Blume–Capel model on the two-sublattice honeycomb lattice, with J₁, J₂′, h and D

The infinite two-sublattice honeycomb lattice consists of the integer points (x, y) with x − y ≡ 1 (type A) or 2 (type B) mod 3, with metric R² = x² + xy + y². Each site has a spin S = 0 or ±1, and H = Σ J SᵢSⱼ + Σ D Sᵢ² − Σ h Sᵢ, counting each pair once, with couplings labelled by symmetry class.

class | R² | example | pairs per site
1 | 1 | (1,0) to (0,1), A–B | 3/2
2′ | 3 | (2,0) to (0,1), B–B | 3/2

Bound the ground-state energy per site, E₀, for (J₁, J₂′, h, D) = (10, 3, 37, 7), (6, 3, 22, 1), (5, 3, 2, 2) and (4, 1, 3, 4).

With spatial averages M = ⟨S⟩, Q = ⟨S²⟩ and C = ⟨SᵢSⱼ⟩, the energy per site is E = (3/2)J₁C₁ + (3/2)J₂′C₂′ − (1/2)hM_A − (1/2)hM_B + (1/2)DQ_A + (1/2)DQ_B. An inequality that holds in every state of a small cluster can be averaged over all the cluster's symmetry images. That makes it a linear constraint on these moments in any configuration, periodic or not. Below, a, b, c, … are the values on a cluster's sites, in order, and brackets give the classes of their pairs. Each step adds a constraint that the last optimum violates, and minimizes E again. The steps were picked from a wider search, with the final certificate known.

For (10, 3, 37, 7), E = −(37/2)M_A − (37/2)M_B + (7/2)Q_A + (7/2)Q_B + 15C₁ + (9/2)C₂′. Term by term, E ≥ −113/2 at the moments (M_A, M_B, Q_A, Q_B, C₁, C₂′) = (1, 1, 0, 0, −1, −1).
On the site a (1,0) [type A], the integer N = a has ⟨N⟩ = M_A and ⟨N²⟩ = Q_A, so N(N−1) ≥ 0 gives L₁ = −M_A + Q_A ≥ 0. It was −1 at the last optimum; now linear programming gives E ≥ −53 at (1, 1, 1, 0, −1, −1).
On (0,1) [type B], (a)(a−1) ≥ 0 gives L₂ = −M_B + Q_B ≥ 0. It was −1; now E ≥ −99/2 at (1, 1, 1, 1, −1, −1).
On (1,0), (0,1) [types AB; in class 1], (a+b−1)(a+b−2) ≥ 0 gives L₃ = 2 − 3M_A − 3M_B + Q_A + Q_B + 2C₁ ≥ 0. It was −4; now E ≥ −149/6 at (1, −1/3, 1, 1, −1, −1).
On the sites of L₃, (a+b)(a+b−1) ≥ 0 gives L₄ = −M_A − M_B + Q_A + Q_B + 2C₁ ≥ 0. It was −2/3; now E ≥ −47/2 at (1, 0, 1, 1, −1/2, −1).
On the sites of L₃, (3a+2b−2)(3a+2b−3) ≥ 0 gives L₅ = 6 − 15M_A − 10M_B + 9Q_A + 4Q_B + 12C₁ ≥ 0. It was −2, but (3/5, 2/5, 1, 1, −1/2, −1) still reaches −47/2.
On (2,0), (0,1) [types BB; in class 2′], (a+b)(a+b−1) ≥ 0 gives L₆ = −M_B + Q_B + C₂′ ≥ 0. It was −2/5; now E ≥ −217/10 at (3/5, 2/5, 1, 1, −1/2, −3/5).
On the sites of L₃, −a − b + ab ≥ −1 in all 3² states, so L₇ = 1 − M_A − M_B + C₁ ≥ 0. It was −1/2; now E ≥ −16 at (1, 0, 1, 1, 0, −1).
On the equilateral triangle a (1,−1), b (2,0), c (0,1) [types BBB; all pairs in class 2′], (a+b+c)(a+b+c−1) ≥ 0 gives L₈ = −M_B + Q_B + 2C₂′ ≥ 0. It was −1; now E ≥ −15 at (1, 1, 1, 1, 1, 0).
The certificate is E + 15 = (7/2)L₁ + (5/4)L₂ + 15L₇ + (9/4)L₈, in which no term is negative. From above, a search of periodic cells suggests S = +1 on type A and S = 0 on type B. Per cell SᵢSⱼ sums to 0 over 3 and 0 over 3 pairs, and the moments are (1, 0, 1, 0, 0, 0), so E₀ = −15.
Relative to the ordering energy (a uniformly random configuration’s energy minus this one’s), 14/3 + 15 = 59/3, the gap went 211%, 193%, 175%, 50%, 43%, 43%, 34%, 5.1%, 0, and dropping one constraint reopens it to 6.2% (L₁), 27% (L₇) or 5.1% (L₈). Dropping just L₂ costs nothing.

For (6, 3, 22, 1), E = −11M_A − 11M_B + (1/2)Q_A + (1/2)Q_B + 9C₁ + (9/2)C₂′. With L₁ to L₈, E ≥ −25/2 at (1, −1, 1, 1, −1, −1).
On the sites of L₈, ab + ac + bc ≥ −1 in all 3³ states, so L₉ = 1 + 3C₂′ ≥ 0. It was −2; now E ≥ −73/6 at (1, 1/3, 1, 1, 1/3, −1/3).
The certificate is E + 73/6 = (1/2)L₁ + 9L₇ + 2L₈ + (1/6)L₉ + (3/2)(1 − M_A) + (3/2)(1 − Q_B). Take S = −1 at (0,1); otherwise S = +1, with periods (3,0), (0,3) (6-site √3×√3 cell). Per cell SᵢSⱼ sums to 3 over 9 and −3 over 9 pairs, which matches the optimum, so E₀ = −73/6.
Relative to the ordering energy, 2/3 + 73/6 = 77/6, the gap went 2.6%, 0, and dropping one constraint reopens it to 2.0% (L₁), 29% (L₇), 5.2% (L₈) or 2.6% (L₉). For general couplings the multipliers are D/2 on L₁, 3J₁/2 on L₇, (h − 3J₁)/2 on L₈, (6J₁ + 3J₂′ − 2h)/6 on L₉, (h − 3J₁ − D)/2 on (1 − M_A) and (h − 3J₁ − D)/2 on (1 − Q_B). Varying h alone, the proof holds for 19 ≤ h ≤ 45/2. Below 19 the structure is beaten by S = −1 at (0,1); S = 0 at (2,0); otherwise S = +1, with periods (3,0), (0,3) (6-site √3×√3 cell), with moments (1, 0, 1, 2/3, 0, −1/3).

For (5, 3, 2, 2), E = −M_A − M_B + Q_A + Q_B + (15/2)C₁ + (9/2)C₂′. With L₁ to L₉, E ≥ −7 at (1, −1, 1, 1, −1, −1/3).
On (1,0), (2,0), (0,1) [types ABB; ab, ac in class 1; bc in 2′], ab + ac + bc ≥ −1 in all 3³ states, so L₁₀ = 1 + 2C₁ + C₂′ ≥ 0. It was −4/3; now E ≥ −10/3 at (1, −1/3, 1, 1/3, −1/3, −1/3).
On the centred triangle a (1,−1), b (1,0), c (2,0), d (0,1) [types BABB; ab, bc, bd in 1; ac, ad, cd in 2′], N = a+b+c+d has ⟨N⟩ = M_A + 3M_B and ⟨N²⟩ = Q_A + 3Q_B + 6C₁ + 6C₂′, so N(N−1) ≥ 0 gives L₁₁ = −M_A − 3M_B + Q_A + 3Q_B + 6C₁ + 6C₂′ ≥ 0. It was −2; now E ≥ −11/4 at (1, −1/2, 1, 1/2, −1/2, 0).
On the sites of L₁₁, N = a+b+c+d has ⟨N⟩ = M_A + 3M_B and ⟨N²⟩ = Q_A + 3Q_B + 6C₁ + 6C₂′, so N(N+1) ≥ 0 gives L₁₂ = M_A + 3M_B + Q_A + 3Q_B + 6C₁ + 6C₂′ ≥ 0. It was −1, but (3/4, −1/4, 3/4, 3/4, −1/2, 0) still reaches −11/4.
On the sites of L₁₀, −2a − b − c + 2a² + 2ab + 2ac + bc ≥ −1 in all 3³ states, so L₁₃ = 1 − 2M_A − 2M_B + 2Q_A + 4C₁ + C₂′ ≥ 0. It was −1/2; now E ≥ −8/3 at (1, −1/3, 1, 1, −1/3, −1/3).
The certificate is E + 8/3 = (1/3)L₁ + (1/6)L₇ + (7/3)L₁₀ + (1/4)L₁₁ + (1/12)L₁₂ + (1/6)L₁₃. Take S = −1 at (2,0), (0,1); otherwise S = +1, with periods (3,0), (0,3) (6-site √3×√3 cell). Per cell SᵢSⱼ sums to −3 over 9 and −3 over 9 pairs, which matches the optimum, so E₀ = −8/3.
Relative to the ordering energy, 4/3 + 8/3 = 4, the gap went 108%, 17%, 2.1%, 2.1%, 0, and dropping one constraint reopens it to 25% (L₁₀), 6.9% (L₁₁), 2.1% (L₁₂) or 2.1% (L₁₃). Dropping just L₁ or L₇ costs nothing. The simpler choice of S = −1 on type A and S = +1 on type B has moments (−1, 1, 1, 1, −1, 1), so the certificate's nonzero terms are L₁ = 2, L₁₁ = 2 and L₁₂ = 6, and it lies (1/3)·2 + (1/4)·2 + (1/12)·6 = 5/3 above the lower bound.

For (4, 1, 3, 4), E = −(3/2)M_A − (3/2)M_B + 2Q_A + 2Q_B + 6C₁ + (3/2)C₂′. With L₁ to L₁₃, E ≥ −7/6 at (−1, 1/3, 0, 2/3, −2/3, 1/3).
On the sites of L₃, (a+b)(a+b+1) ≥ 0 gives L₁₄ = M_A + M_B + Q_A + Q_B + 2C₁ ≥ 0. It was −4/3; now E ≥ −9/10 at (0, 0, 3/5, 3/5, −3/5, 1/5).
On the sites of L₁₀, (2a+b+c)(2a+b+c−1) ≥ 0 gives L₁₅ = −M_A − M_B + 2Q_A + Q_B + 4C₁ + C₂′ ≥ 0. It was −2/5; now E ≥ −5/6 at (0, 0, 1, 1/3, −2/3, 1/3).
On the sites of L₃, b² + ab ≥ 0 in all 3² states, so L₁₆ = Q_B + C₁ ≥ 0. It was −1/3; now E ≥ −13/18 at (2/3, −2/9, 1, 5/9, −5/9, 1/9).
On the sites of L₁₁, N = a+2b+c+d has ⟨N⟩ = 2M_A + 3M_B and ⟨N²⟩ = 4Q_A + 3Q_B + 12C₁ + 6C₂′, so N(N−1) ≥ 0 gives L₁₇ = −2M_A − 3M_B + 4Q_A + 3Q_B + 12C₁ + 6C₂′ ≥ 0. It was −1; now E ≥ −2/3 at (1, −2/3, 1, 2/3, −2/3, 1/3).
The certificate is E + 2/3 = (13/12)L₄ + (2/3)L₁₀ + (1/36)L₁₂ + (1/3)L₁₅ + (1/3)L₁₆ + (1/18)L₁₇. Take S = 0 at (0,1); S = −1 at (2,0), (1,2); otherwise S = +1, with periods (3,0), (0,3) (6-site √3×√3 cell). Per cell SᵢSⱼ sums to −6 over 9 and 3 over 9 pairs, which matches the optimum, so E₀ = −2/3.
Relative to the ordering energy, 8/3 + 2/3 = 10/3, the gap went 15%, 7.0%, 5.0%, 1.7%, 0, and dropping one constraint reopens it to 2.5% (L₁₅), 2.5% (L₁₆) or 1.7% (L₁₇). Dropping just L₄, L₁₀ or L₁₂ costs nothing. As C₁ = −2/3 − (1/6)L₄ + (2/3)L₁₀ − (1/18)L₁₂ + (1/3)L₁₅ + (1/3)L₁₆ − (1/9)L₁₇, any configuration within ε of E₀ has −2/3 − 2ε ≤ C₁ ≤ −2/3 + ε.

The searches whose results were kept took 0.2 s.